Casimir inequalities for the spin-(½, ½, ½, 5/2) Heisenberg four-leg tube

Each cell n ∈ ℤ has spins aₙ, bₙ, cₙ and dₙ of lengths ½, ½, ½ and 5/2 (ħ = 1), and

H = Σₙ [4 (aₙ·aₙ₊₁ + bₙ·bₙ₊₁ + cₙ·cₙ₊₁ + dₙ·dₙ₊₁) + aₙ·bₙ + aₙ·cₙ + bₙ·dₙ + cₙ·dₙ].

Bound the ground-state energy per cell, e, in exact rationals by adding angular momenta.

Bounds are rounded outwards (lower ones down, upper ones up). The gap and percentages come from the printed bounds, and the one after “at most” is rounded up.

Averaged over n, let x = ⟨aₙ·aₙ₊₁⟩, y = ⟨bₙ·bₙ₊₁ + cₙ·cₙ₊₁⟩/2, z = ⟨dₙ·dₙ₊₁⟩, u = ⟨aₙ·bₙ + aₙ·cₙ⟩/2 and v = ⟨bₙ·dₙ + cₙ·dₙ⟩/2, so that e = 4x + 8y + 4z + 2u + 2v. A block here is two groups of spins, with one coupling inside each and one between them. The pairs in a group of total length A add up to [A(A + 1) − Σs(s + 1)]/2, and groups of lengths A ≥ B have a scalar product in [−B(A + 1), AB]. A block's lowest level, averaged over its images under the lattice's symmetries, is a linear inequality on the means, and a linear program combines these.

Single bonds give x ≥ −3/4, y ≥ −3/4, z ≥ −35/4, u ≥ −3/4 and v ≥ −7/4, so e ≥ −3 − 6 − 35 − 3/2 − 7/2 = −49.

Blocks of three spins:
- a₂·(a₁ + a₃) ≥ −½×(1 + 1), so x ≥ −1/2 (the last optimum had −3/4).
- b₂·(b₁ + b₃) ≥ −½×(1 + 1), so y ≥ −1/2 (was −3/4).
- d₂·(d₁ + d₃) ≥ −5/2×(5 + 1), so z ≥ −15/2 (was −35/4).
- b₁·(a₁ + d₁) ≥ −½×(3 + 1), so u + v ≥ −2 (was −5/2).
Then e = 4x + 8y + 4z + 2(u + v) ≥ −2 − 4 − 30 − 4 = −40. An optimal point is x = −1/2, y = −1/2, z = −15/2, u = −1/2, v = −3/2.

Blocks of four spins:
- a₂·(a₁ + b₂ + a₃) ≥ −½×(3/2 + 1), so 2x + u ≥ −5/4 (was −3/2).
- d₂·(d₁ + b₂ + d₃) ≥ −5/2×(11/2 + 1), so 2z + v ≥ −65/4 (was −33/2).
Then e = 2(2x + u) + 8y + 2(2z + v) ≥ −5/2 − 4 − 65/2 = −39. An optimal point is x = −1/2, y = −1/2, z = −15/2, u = −1/4, v = −5/4. Such blocks of five or six gain nothing in x, y, z, u and v alone.

All two-group blocks of up to six among nine consecutive spins (ordered a₁, b₁, c₁, d₁, a₂, …), with 18 unknowns, stay at −39.

From above, take products of blocks in which two groups at full length are coupled to their least total spin. The projection theorem gives the moments, and a bond between blocks has their product. Periods of 1 and 2 cells were searched.
- Single spins, repeated every two cells: point a₁, d₁, b₂, c₂ up and b₁, c₁, a₂, d₂ down. Then x = −1/4, y = −1/4, z = −25/4, u = −1/4 and v = −5/4, so e ≤ −31.
- Pairs: nothing lower was found.
- Up to four spins: nothing lower was found.

Numerically, weighted clusters of 10 spins certify e ≥ −42.709 (0.3 s for the best cluster tried), and a matrix-product state of bond dimension 32 certifies e ≤ −35.881 (3 s). The gap between the rational bounds −39 and −31 is 8.00, about 22% of |e| ≈ 35.881. By the numerical bounds, the rational lower bound's own error is at most 39% of that gap.

The matrix-product state has x = −0.415, y = −0.387, z = −7.122, u = −0.201 and v = −1.117 (uncertified). Its excess over −39, which includes its own error, is the sum of each inequality's slack times its multiplier:

inequality | slack | multiplier | product
2x + u ≥ −5/4 | 0.219 | 2 | 0.438
y ≥ −1/2 | 0.113 | 8 | 0.904
2z + v ≥ −65/4 | 0.889 | 2 | 1.778

These products, from the rounded means, add up to 3.120.

With coupling J on the u and v bonds, e = 4x + 8y + 4z + 2Ju + 2Jv. Other blocks then matter too:
- a₂·(a₁ + b₂ + c₂ + a₃) ≥ −½×(2 + 1), so x + u ≥ −3/4.
- d₂·(d₁ + b₂ + c₂ + d₃) ≥ −5/2×(6 + 1), so z + v ≥ −35/4.
- b₂·(b₁ + a₂ + d₂ + b₃) ≥ −½×(4 + 1), so 2y + u + v ≥ −5/2.

J | optimal x, y, z, u, v | e ≥
0 to 4 | −1/2, −1/2, −15/2, −1/4, −5/4 | −36 − 3J
4 to 16 | −1/4, −1/4, −29/4, −1/2, −3/2 | −32 − 4J